Moment hierarchy for the spin-1 Heisenberg model on a six-coordinated trigonal net, J = (−1, 0.8)

Spins 1 sit on an infinite six-coordinated trigonal net. Its 3D cell has three sites (A1 to A3), and A2(1,1,0) is A2 shifted by (1,1,0) cells. Each cell's nine bonds form two symmetry classes:
class 1, J₁ = −1: A1–A2, A1–A2(1,1,0), A1–A3(1,0,0), A1–A3(0,0,1), A2–A3, A2–A3(0,−1,1) (making a connected net)
class 2, J₂ = 0.8: A1–A2(0,1,0), A1–A3, A2–A3(0,−1,0) (making triangles)
H = Σ J Sᵢ·Sⱼ counts each bond once, with ħ = 1. Bound the ground-state energy per site, e.

Bounds and proved ranges are rounded outwards (lower ends down, upper ends up), and a tiny safety margin can shift even round values. Gaps and percentages come from the printed numbers.

Let c₁, c₂ be the means of ⟨S·S⟩ over each class. Then e = −2c₁ + 0.8 c₂. Adding angular momenta shows −c₁ ≥ −1 on a bond and 3c₂ ≥ −3 on a triangle (A1, A3, A2(0,1,0)). Multiplying by 2 and 4/15 and summing gives e ≥ −2.8000.

Any state bounds e from above. These repeat a unit along the given cell vectors, perhaps with commuting or disjoint gates on top, so that interval arithmetic can evaluate them on the infinite lattice.
optimized unit | repeated by | e ≤
six unentangled spins | (1,1,0) (1,0,−1) (0,1,−1) | −1.4 + 10⁻⁶
six spins with 18 commuting gates exp(−iθSᶻSᶻ), one a bond, in local axes | (1,1,0) (1,0,−1) (0,1,−1) | −1.4751
two 9-site clusters | (1,1,−2) (1,0,1) (0,2,0) | −1.4726
two 9-site clusters joined by six 3-site gates | (1,1,−2) (1,0,1) (0,2,0) | −1.4788

The matrix ⟨P†Q⟩ over any list of operators is positive semidefinite in every state. A ground state averaged over symmetries keeps its energy, so entries can be equated under translations and 6 point operations, and many vanish or coincide by spin symmetries and time reversal. Optimizing over the remaining entries, or moments, is a semidefinite program, whose dual certificate is verified in interval arithmetic. The list is centred on A1, with 1 included, and reach is the sum of an operator's sites' distances from the centre, in bonds. For example, with A1, A2, A3 as sites 0 to 2, the matrix's real part, summed over components, includes
P \ Q | S₀ | S₁ | S₂ | iS₀×S₁ | iS₀×S₂
S₀ | 2 | c₁ | c₂ | −c₁ | −c₂
S₁ | c₁ | 2 | c₁ | c₁ | 0
S₂ | c₂ | c₁ | 2 | 0 | c₂
iS₀×S₁ | −c₁ | c₁ | 0 | 4 − c₁ − ⟨(S₀·S₁)²⟩ | 2c₁ − Re⟨(S₀·S₁)(S₀·S₂)⟩
iS₀×S₂ | −c₂ | 0 | c₂ | 2c₁ − Re⟨(S₀·S₁)(S₀·S₂)⟩ | 4 − c₂ − ⟨(S₀·S₂)²⟩

rung | operators added (how many) | moments | e ≥ | relative gap to −1.4788 | uncertified c₁, c₂ | seconds
1 | Sᵢ to reach 1 (7) | 8 | −2.8501 | 93% | 1.25, −0.44 | <0.1
2 | Sᵢ to reach 2 (27) | 43 | −2.8501 | 93% | 1.25, −0.44 | <0.1
3 | Sᵢ·Sⱼ on bonds to reach 2 (10) | 64 | −2.8501 | 93% | 1.25, −0.44 | <0.1
4 | Sᵢ×Sⱼ on bonds to reach 3 (32) | 285 | −1.7136 | 16% | 0.56, −0.73 | <0.1
5 | rank-2 SᵢSⱼ on bonds to reach 2 (10) | 285 | −1.7136 | 16% | 0.56, −0.73 | <0.1
6 | products of spins two steps apart to reach 2 (93) | 1067 | −1.6860 | 14% | 0.56, −0.71 | 0.8
7 | three-spin products to reach 2 (60) | 1212 | −1.6293 | 10% | 0.55, −0.67 | 1
8 | Sᵢ to reach 3 (73); Sᵢ·Sⱼ on bonds to reach 4 (49); Sᵢ×Sⱼ on bonds to reach 4 (49); rank-2 SᵢSⱼ on bonds to reach 4 (49); products of spins two steps apart to reach 3 (195) | 4365 | −1.6153 | 9.2% | 0.54, −0.66 | 17
Rank 2 is the symmetric traceless part of the tensor product, and pairs two steps apart get all three products. Three-spin products live on connected triples, as Sᵢ(Sⱼ·Sₖ) and Sᵢ·(Sⱼ×Sₖ). The levels of a bond require −c₁ ≥ −1, but rungs 1, 2 and 3 have −1.25, −1.25 and −1.25. Rung 4 has −0.56.

Starting from rung 7's −1.6293, each group of operators is either dropped or extended by one shell, and the extensions' gains were used to choose rung 8:
operators | e ≥ if dropped | next reach (how many) | moments | e ≥ if extended
Sᵢ | −1.6809 | 3 (73) | 1944 | −1.6241
Sᵢ·Sⱼ on bonds | −1.6455 | 3 (32) | 1436 | −1.6276
Sᵢ×Sⱼ on bonds | −1.7550 | 4 (49) | 1666 | −1.6272
rank-2 SᵢSⱼ on bonds | −1.6293 | 3 (32) | 1436 | −1.6293
products of spins two steps apart | −1.6476 | 3 (195) | 2548 | −1.6213
three-spin products | −1.6860 | 3 (156) | 2968 | −1.6195
Dropping Sᵢ×Sⱼ on bonds costs most, 0.1257 or 84% of that rung's gap. Of the extensions that were run, that of three-spin products gains most, 0.0098 or 6.5% of that rung's gap.

Rung 8 raises the −2.8000 worked out above to −1.6153, with a separate certificate that isn't printed. So −1.6153 ≤ e ≤ −1.4788, which is 0.0788 to 0.2153 below the unentangled state's −1.4. Diagonalizing 12 sites with periods (1,1,−1) (1,−1,1) (1,−1,−1) gives an uncertified −1.5531. Minimizing and maximizing a mean under rung 7 and e ≤ −1.4788 bounds it too.
symmetry-averaged mean | rung 8, uncertified | best trial state | proved range
c₁ | 0.544 | 0.483 | 0.388 to 0.770
c₂ | −0.659 | −0.642 | −0.878 to 0.077 (valid, but the solve stopped short)
S·S on A1–A1(1,0,0) (2 steps) | −0.965 | not run | −1.432 to 0.316
S·S on A1–A1(0,1,0) (2 steps) | −0.301 | not run | −1.241 to 0.555
S·S on A1–A1(0,1,−1) (3 steps) | −0.407 | not run | ≥ −1.617
S·S on A1–A1(1,1,−1) (3 steps) | 0.555 | not run | ≥ −1.559
S·S on A1–A1(1,1,1) (4 steps) | 0.266 | not run | not run

At other values of the spin S, rung 7 and a state with commuting gates, its repeating unit and angles chosen afresh for each row, give these bounds, beside the rung's uncertified means, all divided by S²:
S | e/S² ≥ | e/S² ≤ | relative gap | c₁ | c₂ | S·S on A1–A1(1,0,0)
1/2 | −1.7502 | −1.5579 | 12% | 0.53 | −0.87 | −1.43
3/2 | −1.5584 | −1.4492 | 7.5% | 0.55 | −0.56 | −0.89
2 | −1.5225 | −1.4366 | 6.0% | 0.56 | −0.50 | −0.80
5/2 | −1.5013 | −1.4291 | 5.1% | 0.57 | −0.45 | −0.73
3 | −1.4873 | −1.4242 | 4.4% | 0.58 | −0.42 | −0.67